Error bounds on the electron repulsion of quartet BeN

BeN has a bond of 1.61 Å, with z pointing from Be to N. Ĥ is the Coulomb Hamiltonian of 7 electrons (4 more are frozen) in 8 orbitals: 3σ² 4σ² 1π² 5σ¹ of Hartree–Fock (ROHF) in cc-pVTZ, and the 3 virtual combinations closest to the ANO-RCC-MB space. Its rounded integrals define a finite-basis problem, not the continuum one. Energies are in mEh, with totals counted from E(ROHF) = −69.006 Eh. The spin-averaged Fock levels are 3σ −969 (81% on N), 4σ −463 (91% on N), 1π −174 (92% on N), 5σ −131 (98% on Be), 2π 163 (92% on Be) and 6σ 429 (74% on Be). Percentages are uncertified weights of orbitals on atoms and, below, of vectors in excitations i → a of the ROHF determinant (only the largest are listed).

ψ is the lowest of 352 ⁴A₂ states (in C₂v), and A is the electron repulsion, Σ1/r_ij over pairs of the 7 active electrons (in Eh). Operators are projected on these states. Enclose ⟨A⟩ in ψ from the means E, a and standard deviations σ, Δ of Ĥ, A in trial states φ: configuration interaction truncated by excitation rank. A sharp floor under the second level may be used. Bounds are rounded outwards. Widths are taken from the printed bounds; other table entries, intermediate steps and diagnostics use unrounded values.

As an exception, ratios quoted in the text come from the printed numbers. Bounds on sin θ and the margin after ± are rounded up, and the worst-case cos θ down.

On the ⁴A₂ states, verified factorizations give A₋ = 6.05 ≤ A ≤ A₊ = 11.57. The determinant's Δ² = 1.05² is 40% 3σ → 6σ, 30% 1π → 2π and 13% 4σ → 6σ, and its σ² = 174² is 15% 3σ 1π → 2π 6σ, 14% 3σ² → 6σ² and 12% 4σ 1π → 2π 6σ. The second ⁴A₂ level (67% 4σ → 5σ), rounded down, is β = 138. A verified Cholesky factorization of Ĥ − β plus a rank-one term proves that only ψ lies below it (this step needs the whole matrix, and is not timed below).

Write ψ = φ cos θ + χ sin θ, with χ ⊥ φ. Any admixture of levels above β adds to the spread of φ's energy, so (Temple, Eckart) tan θ ≤ σ/(β − E), which for CISD is 47.53/(138 + 26.6): at worst, sin θ = 0.278 and cos θ = 0.9605. If B ⪰ 0 has mean b in φ, Cauchy–Schwarz gives ⟨B⟩ ≥ ⟨ψ|B|φ⟩²/b ≥ (b cos θ − Δ sin θ)²/b for a positive bracket (Weinhold). Here a = 9.565 and Δ = 1.011. For B = A − 6.05 the bracket is 3.515×0.9605 − 1.011×0.278 = 3.095, so ⟨A⟩ ≥ 6.05 + 3.095²/3.515 ≈ 8.77. For B = 11.57 − A the bracket is 2.005×0.9605 − 1.011×0.278 = 1.645, so ⟨A⟩ ≤ 11.57 − 1.645²/2.005 ≈ 10.3. Without Δ, the bound a ± (A₊ − A₋) sin θ = 9.565 ± 1.54 is 2.1 times as wide.

The same steps for each trial state, with the milliseconds taken to find it, give:
φ | dimension | ms | E | σ | a | Δ | sin θ ≤ | lower | upper
ROHF | 1 | <0.1 | 0.0 | 174 | 9.740 | 1.05 | 0.784 | 6.63 | 11.52
CIS | 14 | 0.2 | −2.7 | 168 | 9.727 | 1.05 | 0.767 | 6.70 | 11.50
CISD | 83 | 0.4 | −26.6 | 47.5 | 9.565 | 1.01 | 0.278 | 8.77 | 10.22
CISDT | 220 | 2 | −27.7 | 12.0 | 9.569 | 0.997 | 0.0723 | 9.40 | 9.73
CISDTQ | 330 | 5 | −27.8 | 3.52 | 9.568 | 0.997 | 0.0213 | 9.524 | 9.612

The ROHF value, 9.740, is first excluded by CISDT, and CISDTQ proves that correlation in this space lowers ⟨A⟩ by 0.128 to 0.217 Eh. The width at CISDTQ is 51% of 0.172, the distance from ROHF's 9.740 to the uncertified true 9.568.

Diagonalization (uncertified) gives E₀ = −27.78 and ⟨A⟩ = 9.5681, and locates the slack. For some of the trial states, the table compares the bound on sin θ that an exact E₀ would allow with the true value, and then shows what the error χ is made of and how much it changes ⟨A⟩:
φ | E − E₀ | Eckart's √((E − E₀)/(β − E₀)) | true sin θ | χ | unsigned cosine of χ and (A − a)φ | linear term, sin 2θ ⟨χ, Aφ⟩ | ⟨A⟩ − a
CISD | 1.2 | 0.085 | 0.029 | 78% triples | 0.072 | 0.0043 | 0.0031
CISDT | 0.065 | 0.020 | 0.0060 | 87% quadruples | 0.11 | −0.0013 | −0.0014
CISDTQ | 0.0037 | 0.0048 | 0.0011 | 96% 5-fold excitations | 0.022 | −4.7×10⁻⁵ | −5.0×10⁻⁵

At CISDT, the bound on sin θ is 12 times the truth: it allows for an error only 166 above E₀, while the root-mean-square excitation is 2000. For CISDT, (A − a)φ is 90% singles and χ mainly quadruples, and taking the two as parallel overstates the linear term 9.1-fold.

With CISDTQ's sin θ ≤ 0.0213, other observables are bounded too:
observable | range | ROHF | a | Δ | lower | upper
electric field gradient at N, Σq(3z² − r²)/r⁵ over all other charges q, about that nucleus (in a.u.) | [−5.3, 5.1] | −1.44 | −1.40 | 1.86 | −1.48 | −1.31
dipole moment μ_z, Σqz over all charges q, about the centre of nuclear charge (in D) | [−12.6, 38.7] | −1.65 | −1.19 | 4.31 | −1.38 | −0.98

Varying Be–N, with new orbitals, CISDTQ gives:
Be–N | β − E | σ | sin θ ≤ | range | a | Δ | lower | upper
1.40 Å | 189 | 2.99 | 0.0159 | [6.13, 11.77] | 9.888 | 1.02 | 9.854 | 9.921
1.61 Å | 166 | 3.52 | 0.0213 | [6.05, 11.57] | 9.568 | 0.997 | 9.524 | 9.612
1.90 Å | 122 | 3.45 | 0.0284 | [5.84, 11.3] | 9.16 | 0.951 | 9.10 | 9.22
2.20 Å | 92 | 2.78 | 0.0303 | [5.65, 11.04] | 8.72 | 0.834 | 8.66 | 8.78

So ⟨A⟩ falls at each step from 1.40 Å to 2.20 Å.